A ladder of bounds on the lowest ¹A′, ³A′ and ³A″ levels of BeLiH⁶⁺ (isosceles triangle with apex angle 90°, R = 1 bohr)

Two electrons move in the continuum around fixed nuclei: Li and H are each a distance R from Be, at an angle of 90°, where R = 1. In atomic units Ĥ = h₁ + h₂ + 1/r₁₂, with h = −∇²/2 − 3/r_Li − 4/r_Be − 1/r_H. Energies omit the nuclear repulsion, 4/1 + 12/1 + 3/1.4142 ≈ 18.121. The point group is Cs, with Li at (0.64, 0, 0), Be at (−0.34, −0.20, 0) and H at (−0.54, 0.78, 0). In each of the sectors ¹A′ (totally symmetric), ³A′ and ³A″ (transforming like z), the levels are E₀ ≤ E₁ ≤ …, with each multiplet counted once. Enclose E₀.

Bounds are rounded outwards (lower ones and ρ down, upper ones up). Percentage gaps come from the printed numbers.

The simplest bound unites the centres. With the hydrogen-like g_A = −∇²/2 − 8/r_A, h = (3/8)g_Li + (1/2)g_Be + (1/8)g_H, so dropping the repulsion and filling each g's shells gives at least −64 for singlets (1s²) and −40 for triplets (1s 2s). The states of h below −1.58 are counted by the eigenvalues above 1 of its Birman–Schwinger kernel. Expanding that in 1950 Sturmians, with a bound on the rest, shows that eigenvalue number 30 is at most 0.969, so there are only 29: 19×a′ + 10×a″. Gaussian orbitals |i⟩ approximate those, and 6×a′ + 2×a″ more allow for correlation. Bounds on their residuals prove h ≥ Σ eᵢ|i⟩⟨i| − 1.58(1 − P), where P projects on all 37. These are the main ones used below, with their radius about the centre of charge, their mean inverse distance from each kind of centre (which shows where they sit) and their e:

orbital | √⟨r²⟩ | ⟨1/r_Li⟩ | ⟨1/r_Be⟩ | ⟨1/r_H⟩ | e
1a′ | 0.555 | 1.17 | 3.81 | 1.00 | −12.162
2a′ | 0.779 | 3.02 | 1.39 | 0.75 | −8.801
3a′ | 1.01 | 0.93 | 1.23 | 1.55 | −5.810
1a″ | 1.03 | 1.00 | 1.20 | 0.82 | −5.333
4a′ | 1.4 | 0.75 | 1.16 | 0.78 | −4.587
5a′ | 1.2 | 1.19 | 1.16 | 0.79 | −4.096
2a″ | 1.5 | 0.88 | 0.83 | 0.66 | −3.451
3a″ | 1.6 | 0.66 | 0.72 | 0.73 | −3.126
4a″ | 2.2 | 0.56 | 0.63 | 0.50 | −2.723

¹A′ has 25·26/2 (a′⊗a′) + 12·13/2 (a″⊗a″) = 403 configurations. ³A′ has 25·24/2 (a′⊗a′) + 12·11/2 (a″⊗a″) = 366 configurations. ³A″ has 25·12 (a′⊗a″) = 300 configurations. Without repulsion a configuration has its bare energy, the sum of its e. A state with an electron outside P is only known to lie above −12.162 − 1.58 = −13.742, a ceiling on every bound from these orbitals. Bazley's projection restores part of the repulsion: by Cauchy–Schwarz, 1/r₁₂ is at least the operator that is (Q r₁₂ Q)⁻¹ on a set Q of configurations and 0 elsewhere, so that replacement lowers every level.

Alone in Q, a configuration is lifted by 1/⟨r₁₂⟩, which is less than its true ⟨1/r₁₂⟩, while the others stay at their bare energies. The lowest few are:

sector | configuration | bare | ⟨r₁₂⟩ | bare + 1/⟨r₁₂⟩ | ⟨1/r₁₂⟩
¹A′ | (1a′)² | −12.162 − 12.162 = −24.324 | 0.5856 | −22.62 | 2.36
¹A′ | 1a′ 2a′ | −12.162 − 8.801 = −20.963 | 0.9234 | −19.88 | 1.48
¹A′ | 1a′ 3a′ | −12.162 − 5.810 = −17.972 | 1.018 | −16.99 | 1.27
¹A′ | (2a′)² | −8.801 − 8.801 = −17.602 | 0.7631 | −16.29 | 1.87
³A′ | 1a′ 2a′ | −12.162 − 8.801 = −20.963 | 1.086 | −20.04 | 1.03
³A′ | 1a′ 3a′ | −12.162 − 5.810 = −17.972 | 1.113 | −17.07 | 1.05
³A′ | 1a′ 4a′ | −12.162 − 4.587 = −16.749 | 1.286 | −15.97 | 0.916
³A′ | 1a′ 5a′ | −12.162 − 4.096 = −16.258 | 1.219 | −15.44 | 0.991
³A″ | 1a′ 1a″ | −12.162 − 5.333 = −17.495 | 1.114 | −16.60 | 1.06
³A″ | 1a′ 2a″ | −12.162 − 3.451 = −15.613 | 1.497 | −14.94 | 0.793
³A″ | 1a′ 3a″ | −12.162 − 3.126 = −15.288 | 1.634 | −14.68 | 0.713
³A″ | 1a′ 4a″ | −12.162 − 2.723 = −14.885 | 2.086 | −14.41 | 0.595

With Q made of all configurations of the lowest orbitals (28 s in all), each sector's first two levels are bounded as follows:

orbitals | size of Q in ¹A′ | E₀ ≥ | E₁ ≥ | size of Q in ³A′ | E₀ ≥ | E₁ ≥ | size of Q in ³A″ | E₀ ≥ | E₁ ≥
1 | 1 | −22.617 | −20.963 | 0 | −20.963 | −17.972 | 0 | −17.495 | −15.613
2 | 3 | −22.557 | −19.779 | 1 | −20.043 | −17.972 | 0 | −17.495 | −15.613
3 | 6 | −22.544 | −19.776 | 3 | −20.042 | −17.072 | 0 | −17.495 | −15.613
4 | 7 | −22.540 | −19.776 | 3 | −20.042 | −17.072 | 3 | −16.596 | −15.613
6 | 16 | −22.498 | −19.749 | 10 | −20.019 | −17.061 | 5 | −16.588 | −15.613
9 | 31 | −22.489 | −19.720 | 22 | −20.008 | −17.054 | 14 | −16.578 | −15.288
13 | 55 | −22.483 | −19.719 | 42 | −20.007 | −17.028 | 36 | −16.551 | −14.932
29 | 245 | −22.465 | −19.701 | 216 | −19.998 | −17.017 | 190 | −16.540 | −14.907
33 | 319 | −22.406 | −19.663 | 286 | −19.977 | −17.007 | 242 | −16.532 | −14.884
37 | 403 | −22.323 | −19.597 | 366 | −19.961 | −16.978 | 300 | −16.501 | −14.881

For a normalized ψ of K symmetrized correlated Gaussians, λ = ⟨Ĥ⟩ is an upper bound and r = (Ĥ − λ)ψ is the residual. If λ < ρ ≤ E₁, then (Ĥ − E₀)(Ĥ − ρ) ≥ 0, which gives Temple's E₀ ≥ λ − ‖r‖²/(ρ − λ). Even with half its kinetic energy, h is certified to stay above −22. So with T the electrons' kinetic energy and any s > 0, Ĥ + c ≥ (T + s)/2 for c = 44 + s/2. Dividing the product by Ĥ + c discounts the residual's short wavelengths, and gives the weighted bound E₀ ≥ λ − μ(ρ + c)/(ρ − λ) for a certified μ ≥ 2⟨r|(T + s)⁻¹|r⟩. Both norms are rounded up far enough to cover the rounding of λ.

¹A′ has ρ = −19.597, s = 10 and c = 49:

K | λ | ‖r‖² | μ | Temple's bound | weighted bound | seconds
4 | −21.880 | 83.8 | 0.416 | −58.6 | −27.238 | 0.1
8 | −22.077 | 55.3 | 0.131 | −44.4 | −23.631 | 0.3
16 | −22.123 | 29.8 | 0.0350 | −34.0 | −22.531 | 0.6
32 | −22.1385 | 16.2 | 0.00616 | −28.52 | −22.2098 | 1.1
64 | −22.1409 | 6.24 | 0.000884 | −24.60 | −22.1512 | 3.3
128 | −22.141209 | 2.70 | 8.03×10⁻⁵ | −23.21 | −22.142138 | 12
256 | −22.141236 | 1.20 | 1.12×10⁻⁵ | −22.613 | −22.141366 | 36

In the last row ρ − λ = 2.544236, so the weighted bound subtracts 1.12×10⁻⁵·29.403/2.544236 ≤ 0.000130.

³A′ has ρ = −16.978, s = 10 and c = 49:

K | λ | ‖r‖² | μ | Temple's bound | weighted bound | seconds
4 | −19.705 | 78.3 | 0.401 | −48.5 | −24.414 | 0.09
8 | −19.868 | 51.5 | 0.116 | −37.7 | −21.154 | 0.2
16 | −19.915 | 26.4 | 0.0282 | −28.91 | −20.223 | 0.4
32 | −19.9274 | 12.8 | 0.00472 | −24.27 | −19.9787 | 1
64 | −19.92929 | 6.15 | 0.000631 | −22.02 | −19.93614 | 2.8
128 | −19.929527 | 3.02 | 8.44×10⁻⁵ | −20.96 | −19.930443 | 8.8
256 | −19.929557 | 1.10 | 1.15×10⁻⁵ | −20.303 | −19.929682 | 31

In the last row ρ − λ = 2.951557, so the weighted bound subtracts 1.15×10⁻⁵·32.022/2.951557 ≤ 0.000125.

³A″ has ρ = −14.881, s = 10 and c = 49:

K | λ | ‖r‖² | μ | Temple's bound | weighted bound | seconds
4 | −16.288 | 49.3 | 0.222 | −51.4 | −21.672 | 0.1
8 | −16.420 | 32.6 | 0.0790 | −37.7 | −18.172 | 0.3
16 | −16.456 | 21.2 | 0.0229 | −30.0 | −16.953 | 0.8
32 | −16.4665 | 8.68 | 0.00421 | −21.95 | −16.5571 | 1.8
64 | −16.4681 | 3.95 | 0.000982 | −18.96 | −16.4893 | 4.4
128 | −16.46854 | 3.00 | 0.000232 | −18.36 | −16.47353 | 14
256 | −16.46862 | 1.16 | 6.19×10⁻⁵ | −17.200 | −16.46996 | 46

In the last row ρ − λ = 1.58762, so the weighted bound subtracts 6.19×10⁻⁵·34.119/1.58762 ≤ 0.00134.

Here are the lower bounds together. In brackets is each one's gap to the best upper bound, relative to the ionization energy (the ion's ground energy, from a separate trial function, less this level's upper bound: −12.150 + 22.141 = 9.991 for ¹A′, −12.150 + 19.929 = 7.779 for ³A′, −12.150 + 16.468 = 4.318 for ³A″).

method | ¹A′ | ³A′ | ³A″
united centres | −64 (419%) | −40 (258%) | −40 (545%)
bare | −24.324 (22%) | −20.963 (13%) | −17.495 (24%)
Bazley, one configuration | −22.617 (4.8%) | −20.043 (1.5%) | −16.598 (3.0%)
Bazley, 37 orbitals | −22.323 (1.8%) | −19.961 (0.40%) | −16.501 (0.75%)
Temple | −22.613 (4.7%) | −20.303 (4.8%) | −17.200 (17%)
weighted | −22.141366 (0.0013%) | −19.929682 (0.0016%) | −16.46996 (0.031%)
E₀ ∈ | [−22.141366, −22.141236] | [−19.929682, −19.929557] | [−16.46996, −16.46862]

³A′ − ¹A′ is in [2.211554, 2.211809], and the first row whose bound on ³A′ proves that order is "bare". ³A″ − ¹A′ is in [5.671276, 5.672746], and the first row whose bound on ³A″ proves that order is "bare". Adding at least 18.121 for the centres puts ¹A′ above −4.021, at least 9.576 above separated ground-state Be²⁺ + Li³⁺ + H⁺ (at most −(4 − 5/16)² ≤ −13.597, by a screened 1s² trial function). Adding at least 18.121 for the centres puts ³A′ above −1.809, at least 10.691 above separated ground-state Be³⁺ + Li²⁺ + H⁺ (−8 − 9/2 = −12.5). The lowest triplet is ³A′, as the same methods give ³A″ ≥ −16.46996. The last trial functions have these means, which are not bounds (Σ runs over the electrons, and equivalent centres are averaged):

state | kinetic energy | r₁₂ | 1/r₁₂ | Σ1/r_Li | Σ1/r_Be | Σ1/r_H
¹A′ | 12.803 | 0.698 | 1.957 | 2.620 | 6.766 | 1.977
³A′ | 13.899 | 1.12 | 0.998 | 4.173 | 5.141 | 1.745
³A″ | 10.170 | 1.21 | 0.971 | 2.150 | 4.844 | 1.786